Magnetization steps of spins 3/2 on a polyhedron of 4 triangles and 6 pentagons

All 13 sites have spin s = 3/2. H = Σ J Sᵢ·Sⱼ over 21 bonds:
J = 1 on the path 1–2–…–13, 1–8, 1–9, 2–12, 3–7, 4–13, 5–10, 6–10, 9–11, 11–13
Bound the lowest energy E(S) of each total spin. With M the total Sᶻ, which M are provably the ground state's in H − hM?

Bounds on E(S) are rounded outwards (lower ones down, upper ones up), and the largest ε is rounded up. Gaps, steps and percentages come from the printed numbers.

The polarized state has E(39/2) = 21×2.25 = 47.25. A magnon Σ uᵢS⁻ᵢ lowers this by ε if εuᵢ = Σⱼ J sⱼ(uᵢ − uⱼ). Here Σⱼ J sⱼ is 4.5 on {1…8,12,13} and 6 on {9,10,11}, which leads to ε(ε − 6)(ε³ − 15ε² + (135/2)ε − 351/4)(ε⁴ − 21ε³ + (603/4)ε² − (3375/8)ε + 2997/8)² = 0. The largest ε is the top root of ε⁴ − 21ε³ + (603/4)ε² − (3375/8)ε + 2997/8, just under 8.4076 (2-fold). With each spin split into 2s spins 1/2, magnons are bosons whose hard cores and SᶻSᶻ repulsion (J > 0) only raise the energy, so E(39/2 − k) ≥ 47.25 − 8.4076k, and ε is the saturation field.

For S = 9/2, split H − 2.25M into solvable pieces, whose minima add up to a lower bound. S(A) sums the spins on the sites A, and a ⊗ b → c gives the sizes of two spins and of their sum. M′ is a piece's own M:
  0.5 S₁·S₂ − 0.75M′ is least at 3/2 ⊗ 3/2 → 1: 0.5×(−2.75) − 0.75×1 = −2.125; likewise S₂·S₁₂, S₄·S₅, S₄·S₁₃, S₆·S₇ and S₇·S₈
  0.5 S₂·S₃ − 0.75M′ is least at 3/2 ⊗ 3/2 → 1: 0.5×(−2.75) − 0.75×1 = −2.125; likewise S₃·S₄ and S₃·S₇
  0.5 S₂·S(1,3,12) is least at 3/2 ⊗ 9/2 → 3: 0.5×(−8.25) = −4.125; likewise S₄·S(3,5,13) and S₇·S(3,6,8)
  0.5 S(1,8,9)² − 1.5M′ is least at spin 1/2: 0.5×0.75 − 1.5×(1/2) = −0.375; likewise S(5,6,10)² and S(11,12,13)²
  0.5 S(9,10,11)² − 0.75M′ is least at spin 1/2: 0.5×0.75 − 0.75×(1/2) = 0
Bonds in several pieces get their full J: 2×0.5 = 1 on 1–2, 2–3 (and bonds equivalent by symmetry). The pieces' fields total 1.5 + 0.75 = 2.25 on 1, 5, 6, 8…13; 3×0.75 = 2.25 on 2, 3, 4, 7. Subtract the squares' s(s+1) terms, 22.5. The sum is −6×2.125 − 3×2.125 − 3×4.125 − 3×0.375 − 22.5 = −55.125, so at M = S, E(S) ≥ −55.125 + 2.25S.

A moment bound minimizes ⟨H⟩ requiring only ⟨O†O⟩ ≥ 0 for spin polynomials O of a given degree, and that S² acts as S(S+1) in the moments used. From degree 2 it also uses two facts about a sector's lowest state: ⟨[H, Sᵢ·Sⱼ×Sₖ]⟩ = 0, and ⟨[O, [H, O]]⟩ ≥ 0 for O = Σ c Sᵢ·Sⱼ. At S = 9/2 the sizes are 17 (<0.1 s) and 566 (0.9 s) moments. Certified bounds on E(S), with the pieces retuned for each S:
S | multiplets | magnons ≥ | pieces ≥ | degree 1 ≥ | degree 2 ≥ | trial ≤
37/2 | 12 | 38.842 | 38.250 | 22.792 | 38.589 | 38.843
35/2 | 78 | 30.434 | 29.812 | 15.331 | 30.502 | 31.144
33/2 | 364 | 22.027 | 21.375 | 8.283 | 22.883 | 23.779
31/2 | 1352 | 13.619 | 13.078 | 1.645 | 15.711 | 16.880
29/2 | 4212 | 5.212 | 5.000 | −4.585 | 8.976 | 10.332
27/2 | 11,362 | −3.196 | −1.898 | −10.409 | 2.671 | 4.258
25/2 | 27,092 | −11.604 | −8.465 | −15.829 | −3.206 | −1.483
23/2 | 57,915 | −20.011 | −14.465 | −20.845 | −8.654 | −6.884
21/2 | 112,112 | −28.419 | −20.393 | −25.458 | −13.672 | −11.848
19/2 | 197,912 | −36.826 | −26.250 | −29.669 | −18.252 | −16.316
17/2 | 320,112 | −45.234 | −31.023 | −33.478 | −22.388 | −20.489
15/2 | 475,696 | −53.642 | −35.796 | −36.885 | −26.073 | −24.328
13/2 | 649,936 | −62.049 | −39.950 | −39.891 | −29.299 | −27.696
11/2 | 815,112 | −70.457 | −42.750 | −42.495 | −32.057 | −30.574
9/2 | 933,712 | −78.864 | −44.940 | −44.699 | −34.334 | −32.983
7/2 | 966,602 | −87.272 | −45.750 | −46.484 | −36.128 | −34.868
5/2 | 884,520 | −95.680 | −45.750 | −47.797 | −37.447 | −36.132
3/2 | 679,172 | −104.087 | −45.750 | −48.636 | −38.312 | −36.936
1/2 | 369,512 | −112.495 | −45.750 | −48.999 | −38.740 | −37.329

Relative to the spectrum's width, about 47.25 + 37.329 = 84.579, the worst gaps to the trial energies are 89% for magnons (at S = 1/2), 14% for pieces (at S = 13/2), 19% for degree 1 (at S = 37/2) and 2.3% for degree 2 (at S = 19/2).

M = S is lowest wherever its trial energy − hS is below the lower bound − hS′ of every other spin S′. That proves these steps below saturation:
  M = 37/2 between h = 38.843 − 30.502 = 8.341 and 47.25 − 38.843 = 8.407
This, at 37/39 of the full M, spans 0.79% of the saturation field. The table leaves M = 1/2, 3/2, 5/2, 7/2, 9/2, 11/2, 13/2, 15/2, 17/2, 19/2, 21/2, 23/2, 25/2, 27/2, 29/2, 31/2, 33/2 and 35/2 undecided.